How a Zeeman field on C polarizes the rest of phosphaethyne

Phosphaethyne, HCP, is linear, in the order H–C–P along z. It has C–H = 1.08 Å and C–P = 1.54 Å. Ĥ is the Coulomb Hamiltonian of 10 electrons (12 more are frozen) in 9 orbitals: 5σ² 6σ² 7σ² 2π⁴ of Hartree–Fock (RHF) in cc-pVDZ, and the 4 virtual combinations closest to the STO-3G space. Its rounded integrals define a finite-basis problem, not the continuum one. Energies are in Eh, with totals counted from E(RHF) = −379.127 Eh. The Fock levels are 5σ −0.966 (52% on C), 6σ −0.725 (48% on C), 7σ −0.489 (79% on P), 2π −0.380 (51% on C), 3π 0.210 (51% on P), 8σ 0.475 (40% on C) and 9σ 0.814 (43% on C). Percentages are uncertified weights of orbitals on atoms and, below, of vectors in excitations i → a of the RHF determinant (only the largest are listed).

ψ is the lowest of 1436 ¹A₁ states (in C₂v), with energy E₀. Let O_b be the valence spin S_z on atom b, in Löwdin-orthogonalized projections of the valence STO-3G functions. Adding −εO_a to Ĥ, where a is C, changes ⟨O_b⟩ by εR_b to first order. Bound R_b, first when b is P. Bounds are rounded outwards. Widths are taken from the printed bounds; other table entries, intermediate steps and diagnostics use unrounded values.

As an exception, the self-response's ratio to the uncoupled one comes from the printed numbers. Its range is rounded outwards.

R_b = 2⟨f|K⁻¹|g⟩, where K = Ĥ − E₀, and f and g are O_aψ and O_bψ, both triplets. An untimed diagonalization, then verified, supplies ψ and the gap in K ⪰ Δ for each symmetry in which f has a part:
symmetry | states | lowest state | Δ | f consists of | ‖f‖ | ‖g‖ | ⟨f, g⟩
³A₁ | 1880 | 93% 2π → 3π | 0.195 | 51% 2π → 3π and 15% 5σ → 8σ | 0.8079 | 0.6989 | −0.4982

For any x and y, with residuals r = f − Kx and s = g − Ky, J = ⟨f, y⟩ + ⟨x, s⟩ is off by ⟨r|K⁻¹|s⟩. As ‖2K⁻¹ − 1/Δ‖ ≤ 1/Δ, R_b lies in 2J + (⟨r, s⟩ ± ‖r‖‖s‖)/Δ (Barnsley–Robinson). With x = y = 0 this is (−0.4982 ± 0.8079×0.6989)/0.195 ≈ [−5.46, 0.35]. Taking x = f/ω, with f's mean excitation energy ω = 0.429, and y likewise, gives −2.7932 + (−0.3431 ± 0.6180×0.6571)/0.195 ≈ [−6.64, −2.47]. Later rows make J stationary in larger spaces: the span of O_cψ over all atoms c, or excitations of the determinant. Widths are relative to the uncertified R_b = −4.27.
x and y | dimension | ms | 2J | centre shift | ± | R_b | relative width | R_a
x = y = 0 | 0 | 8 | 0 | −2.555 | 2.896 | [−5.46, 0.35] | 136% | [0.00, 6.70]
x ∝ f, y ∝ g | 1 | 16 | −2.793 | −1.76 | 2.083 | [−6.64, −2.47] | 98% | [3.04, 6.96]
span of all O_cψ | 2 | 15 | −2.775 | −2.208 | 2.236 | [−7.22, −2.74] | 105% | [3.26, 7.81]
singles | 8 | 33 | −2.88 | −4.354 | 4.545 | [−11.78, −2.68] | 213% | [3.29, 13.20]
up to doubles | 73 | 31 | −2.919 | −4.344 | 4.528 | [−11.80, −2.73] | 212% | [3.33, 13.21]
up to triples | 373 | 33 | −4.192 | −0.541 | 0.565 | [−5.30, −4.16] | 27% | [4.74, 5.99]
up to quadruples | 972 | 62 | −4.21 | −0.437 | 0.455 | [−5.11, −4.19] | 22% | [4.76, 5.79]
up to quintuples | 1568 | 150 | −4.2669 | −0.0082 | 0.0088 | [−4.284, −4.266] | 0.42% | [4.828, 4.849]

The 2 vectors made from the correlated ψ give an interval 2.0 times narrower than the 73 excitations of the determinant.

For all atoms, beside the uncertified sum over uncoupled RHF orbitals:
b | bonds from C | ⟨f, g⟩ | uncoupled | x ∝ f, y ∝ g | span of all O_cψ | up to quintuples | first of all the trial spaces to fix the sign
C | 0 | 0.6528 | 1.187 | [3.04, 6.96] | [3.26, 7.81] | [4.828, 4.849] | x ∝ f, y ∝ g
H | 1 | −0.1545 | −0.177 | [−0.89, −0.20] | [−0.91, −0.19] | [−0.5670, −0.5594] | x ∝ f, y ∝ g
P | 1 | −0.4982 | −1.010 | [−6.64, −2.47] | [−7.22, −2.74] | [−4.284, −4.266] | x ∝ f, y ∝ g

The signs provably alternate with the number of bonds. By the best bounds on R_a, the self-response is 4.06 to 4.09 times the uncoupled one.